Two fermions and an impurity in a one-dimensional trap

Two identical fermions A of mass 2 and an atom B of mass 1 move on a continuous line, each in a harmonic trap with ħ = ω = 1. Pairs repel by gδ(x − x′), with g(AB) = 2. E is the third level of odd parity of the internal motion, without the centre of mass's ½.

Bounds are rounded outwards (lower ones down, upper ones up). Gaps come from the printed numbers.

In mass-scaled coordinates this is a plane oscillator, where a pair of reduced mass μ makes a δ line of strength γ = g√μ: 2√(2/3) = 1.6330 for AB. Each ordering fills a wedge of angle φ, with cos²φ = 1 × (2/3)/2² = 1/6 (65.905°) for AAB and cos²φ = (2/3) × (2/3)/1² = 4/9 (48.190°) for ABA. Free levels are 2, 4, 4, 6, 6, 6, 8, 8, …, and hard cores on all three pairs give 3 + 180°/65.905° in AAB, so 4 ≤ E ≤ 5.732.

In the free states with (2, 1) and (0, 3) quanta along and across AA, √π V = 2 × 1.6330 × [[25/144, 0.2606], [0.2606, 0.6134]] ≈ [[0.567, 0.851], [0.851, 2.003]], with eigenvalues 0.172 and 2.398, so first order estimates 4 + 2.398/√π = 5.353.

Weinstein weakens each line by letting it act on only n Hermite modes. With G their free resolvent, each negative eigenvalue of 1/γ + G(ε) is a level lifted above ε. Take ε = 4.32 and the mode x exp(−x²/2), which leaves 2.82 for the motion across. On one line G = Γ(−1.16)/2Γ(−0.66) = −0.7603. Between lines whose directions differ by θ, √π G = Σⱼ C(2j, j) 4⁻ʲ cos²ʲ⁻¹θ (cos²θ − 2j sin²θ)/(2j + 2 − ε):
AB and the other AB, θ = 180° − 48.190°: −√(4/9) × [−1/2.32 + (1/3)/0.32 − (8/27)/1.68 − (130/729)/3.68 − (70/729)/5.68 + …], so the whole series gives G = −0.1348.
On the normalized difference of the AB modes, 1/γ + G = 0.6124 − 0.7603 + 0.1348 ≈ −0.013. Of three free levels under 4.32, two can stay, so E ≥ 4.32. At 4.37, 0.064 lifts zero of three, too few.

Rayleigh–Ritz with polynomials in each wedge's polar coordinates gives upper bounds. Gaps are relative to the shift from 4, about 0.895.
n | trial functions | lower | upper | gap | time
1 | hard cores | 4.32 | 5.74 | 159% | 50 ms
2 | hard cores | 4.86 | 5.74 | 98% | 50 ms
4 | 40 | 4.8933 | 4.8946 | 0.15% | 60 ms
8 | 84 | 4.89439 | 4.89452 | 0.015% | 80 ms
16 | 180 | 4.894499 | 4.894517 | 0.0020% | 0.15 s
32 | 288 | 4.8945136 | 4.8945165 | 0.00032% | 0.32 s
So 4.8945136 ≤ E ≤ 4.8945165.

The same methods enclose the other low levels of this symmetry.
level | free | bounds (lower at n = 8) | all cores hard
lowest | 2 | [2.983815, 2.983852] | 1 + 180°/65.905° ≈ 3.731 in AAB
second | 4 | [4.113590, 4.113593] | 1 + 180°/48.190° ≈ 4.735 in ABA
fourth | 6 | [6.090960, 6.090968] | 1 + 360°/65.905° ≈ 6.462 in AAB
fifth | 6 | [6.173545, 6.173548] | 3 + 180°/48.190° ≈ 6.735 in ABA
sixth | 6 | [6.82960, 6.82990] | 5 + 180°/65.905° ≈ 7.731 in AAB

Scaling all couplings:
g(AB) | lower at n = 16 | upper
0.2 | 4.1294495 | 4.1294497
1 | 4.5452668 | 4.5452716
4 | 5.268493 | 5.268528
20 | 5.660160 | 5.660190